Where Temple's bound loses for ¹Σ⁺, ³Σ⁺ and ³Π in HeH₄⁴⁺ (line, R = 2 bohr)

Two electrons move in the continuum around fixed nuclei: He, H(1), H(2), H(3) and H(4) lie on a line in that order, with spacing R, where R = 2. In atomic units Ĥ = h₁ + h₂ + 1/r₁₂, with h = −∇²/2 − 2/r_He − 1/r_H(1) − 1/r_H(2) − 1/r_H(3) − 1/r_H(4). Energies omit the nuclear repulsion, 3·1/2 + 2/2 + 2·1/4 + 2/4 + 1/6 + 2/6 + 2/8 = 4.25. The point group is C∞v, of whose rotations about the z axis only multiples of 45° are used to sort the states. In each of the sectors ¹Σ⁺ (totally symmetric), ³Σ⁺ and ³Π (transforming like x), the levels are E₀ ≤ E₁ ≤ …, with each multiplet counted once. How is a trial function's residual spread over kinetic energy, and what does weighting it gain?

Bounds are rounded outwards (lower ones and ρ down, upper ones up), and gaps and percentages come from the printed numbers. Gaps, w and w·m are rounded up, and shares of ‖r‖² down.

Certified lower bounds on the levels of h include −3.0724 (1σ), −2.3437 (2σ), −2.0834 (3σ), −1.7794 (4σ), −1.5385 (1π), −1.3428 (2π) and −1.1207 (3π). Their sums bound the levels of Ĥ, as the repulsion is positive. Bazley's projection, 1/r₁₂ ≥ (Q r₁₂ Q)⁻¹ with Q spanned by the pairs of 34 orbitals, restores part of it:

sector | some low configurations without repulsion | Bazley's E₀ ≥ | Bazley's E₁ ≥
¹Σ⁺ | (1σ)² −6.1448, 1σ 2σ −5.4161, 1σ 3σ −5.1558 | −5.2265 | −5.0751
³Σ⁺ | 1σ 2σ −5.4161, 1σ 3σ −5.1558, 1σ 4σ −4.8518 | −5.1219 | −4.8712
³Π | 1σ 1π −4.6109, 1σ 2π −4.4152, 1σ 3π −4.1931 | −4.2862 | −4.1106

For a normalized ψ of K symmetrized correlated Gaussians, λ = ⟨Ĥ⟩ is an upper bound and r = (Ĥ − λ)ψ is the residual. If λ < ρ ≤ E₁, then (Ĥ − E₀)(Ĥ − ρ) ≥ 0, which gives Temple's E₀ ≥ λ − ‖r‖²/(ρ − λ). Even with half its kinetic energy, h is certified to stay above −6.7. So with T the electrons' kinetic energy and any s > 0, Ĥ + c ≥ (T + s)/2 for c = 13.4 + s/2. Dividing the product by Ĥ + c discounts the residual's short wavelengths, and gives the weighted bound E₀ ≥ λ − μ(ρ + c)/(ρ − λ) for a certified μ ≥ 2⟨r|(T + s)⁻¹|r⟩. Both norms are rounded up far enough to cover the rounding of λ.

Both norms come from m(t) = ⟨r|exp(−tT)|r⟩, in which kinetic energies above about 1/t are damped: ‖r‖² = m(0), and μ must be at least 2∫exp(−st)m(t)dt over t > 0. That integrand is convex, so trapezoids overestimate it, and any μ ≥ Σ w·m will do. The weight w is exp(−st) times the lengths of the intervals beside t, with 2/s for the unbounded one. Each sector's first table has m for several bases, and that sum for the largest, all rounded up. Its second compares some smaller bases' gaps with their error, estimated by the height δ of their λ above the best one.

¹Σ⁺ has ρ = −5.076, s = 5 and c = 15.9:

t | m, K = 16 | m, K = 64 | m, K = 256 | w | w·m
0 | 2.13 | 0.739 | 0.140 | 5.00×10⁻⁶ | 7.00×10⁻⁷
5×10⁻⁶ | not computed | not computed | 0.0223 | 2.00×10⁻⁵ | 4.46×10⁻⁷
2×10⁻⁵ | not computed | not computed | 0.00841 | 9.50×10⁻⁵ | 7.99×10⁻⁷
0.0001 | not computed | 0.173 | 0.00259 | 0.000480 | 1.25×10⁻⁶
0.0005 | 0.798 | 0.0690 | 0.000802 | 0.00190 | 1.53×10⁻⁶
0.002 | 0.444 | 0.0256 | 0.000267 | 0.00941 | 2.52×10⁻⁶
0.01 | 0.171 | 0.00750 | 6.74×10⁻⁵ | 0.0457 | 3.09×10⁻⁶
0.05 | 0.0420 | 0.00181 | 1.44×10⁻⁵ | 0.148 | 2.14×10⁻⁶
0.2 | 0.00930 | 0.000365 | 2.38×10⁻⁶ | 0.203 | 4.84×10⁻⁷

The sum is at most 1.30×10⁻⁵. With μ = 1.30×10⁻⁵ and λ = −5.18671 the gap is 1.30×10⁻⁵·10.824/0.11071 ≤ 0.00128, against Temple's 0.140/0.11071 ≤ 1.27. So E₀ ∈ [−5.18799, −5.18671].

K | λ | δ | ‖r‖² | μ | Temple gap/δ | weighted gap/δ
8 | −5.136 | 0.0507 | 3.86 | 0.0621 | 1269 | 221
16 | −5.168 | 0.0187 | 2.13 | 0.0227 | 1238 | 143

³Σ⁺ has ρ = −4.872, s = 5 and c = 15.9:

t | m, K = 16 | m, K = 64 | m, K = 256 | w | w·m
0 | 2.42 | 0.635 | 0.0967 | 5.00×10⁻⁶ | 4.84×10⁻⁷
5×10⁻⁶ | not computed | not computed | 0.0154 | 2.00×10⁻⁵ | 3.08×10⁻⁷
2×10⁻⁵ | not computed | not computed | 0.00651 | 9.50×10⁻⁵ | 6.19×10⁻⁷
0.0001 | not computed | 0.147 | 0.00205 | 0.000480 | 9.84×10⁻⁷
0.0005 | 1.04 | 0.0552 | 0.000645 | 0.00190 | 1.23×10⁻⁶
0.002 | 0.494 | 0.0201 | 0.000223 | 0.00941 | 2.10×10⁻⁶
0.01 | 0.173 | 0.00581 | 5.77×10⁻⁵ | 0.0457 | 2.64×10⁻⁶
0.05 | 0.0443 | 0.00143 | 1.35×10⁻⁵ | 0.148 | 2.00×10⁻⁶
0.2 | 0.00856 | 0.000287 | 2.12×10⁻⁶ | 0.203 | 4.31×10⁻⁷

The sum is at most 1.08×10⁻⁵. With μ = 1.08×10⁻⁵ and λ = −5.116922 the gap is 1.08×10⁻⁵·11.028/0.244922 ≤ 0.000487, against Temple's 0.0967/0.244922 ≤ 0.395. So E₀ ∈ [−5.117409, −5.116922].

K | λ | δ | ‖r‖² | μ | Temple gap/δ | weighted gap/δ
2 | −4.895 | 0.222 | 4.99 | 0.180 | 977 | 389
4 | −4.988 | 0.129 | 4.88 | 0.152 | 326 | 112
8 | −5.067 | 0.0499 | 3.15 | 0.0602 | 324 | 68
16 | −5.101 | 0.0159 | 2.42 | 0.0241 | 665 | 73
32 | −5.1136 | 0.00332 | 1.25 | 0.00578 | 1558 | 79

³Π has ρ = −4.111, s = 5 and c = 15.9 (its Gaussians also reach ³Φ, which Bazley's bound puts above −3.9224):

t | m, K = 16 | m, K = 64 | m, K = 256 | w | w·m
0 | 1.54 | 0.391 | 0.103 | 2.00×10⁻⁵ | 2.06×10⁻⁶
2×10⁻⁵ | not computed | not computed | 0.00522 | 0.000100 | 5.22×10⁻⁷
0.0001 | not computed | 0.0408 | 0.00190 | 0.000480 | 9.12×10⁻⁷
0.0005 | 0.386 | 0.0157 | 0.000799 | 0.00190 | 1.52×10⁻⁶
0.002 | 0.143 | 0.00757 | 0.000378 | 0.00941 | 3.56×10⁻⁶
0.01 | 0.0518 | 0.00287 | 0.000145 | 0.0457 | 6.63×10⁻⁶
0.05 | 0.0175 | 0.000812 | 4.50×10⁻⁵ | 0.148 | 6.66×10⁻⁶
0.2 | 0.00460 | 0.000167 | 9.49×10⁻⁶ | 0.203 | 1.93×10⁻⁶

The sum is at most 2.38×10⁻⁵. With μ = 2.38×10⁻⁵ and λ = −4.28138 the gap is 2.38×10⁻⁵·11.789/0.17038 ≤ 0.00165, against Temple's 0.103/0.17038 ≤ 0.605. So E₀ ∈ [−4.28303, −4.28138].

K | λ | δ | ‖r‖² | μ | Temple gap/δ | weighted gap/δ
2 | −4.160 | 0.121 | 4.57 | 0.124 | 771 | 247
4 | −4.222 | 0.0594 | 3.23 | 0.0475 | 490 | 85
8 | −4.257 | 0.0244 | 2.83 | 0.0302 | 794 | 100

At most 2.72 m(t) of ‖r‖² can lie at kinetic energies T < 1/t, so the rest lies higher. That share is shown for the largest basis, using a lower bound on its ‖r‖². The table also gives the factors by which the error and the two norms fall as K grows, and the enclosure's width relative to the ionization energy (the ion's ground energy, from a separate trial function, less this level's upper bound: −3.069 + 5.186 = 2.117 for ¹Σ⁺, −3.069 + 5.116 = 2.047 for ³Σ⁺, −3.069 + 4.281 = 1.212 for ³Π).

sector | share of ‖r‖² | K | δ falls by | μ by | ‖r‖² by | width | seconds for the largest basis
¹Σ⁺ | 1 − 2.72·0.00841/0.139 ≥ 83% at T > 50000 | 8 → 16 | 2.7 | 2.7 | 1.8 | 0.060% | 30
³Σ⁺ | 1 − 2.72·0.00651/0.0966 ≥ 81% at T > 50000 | 8 → 32 | 15 | 10 | 2.5 | 0.024% | 25
³Π | 1 − 2.72·0.00522/0.102 ≥ 86% at T > 50000 | 2 → 8 | 5.0 | 4.1 | 1.6 | 0.14% | 50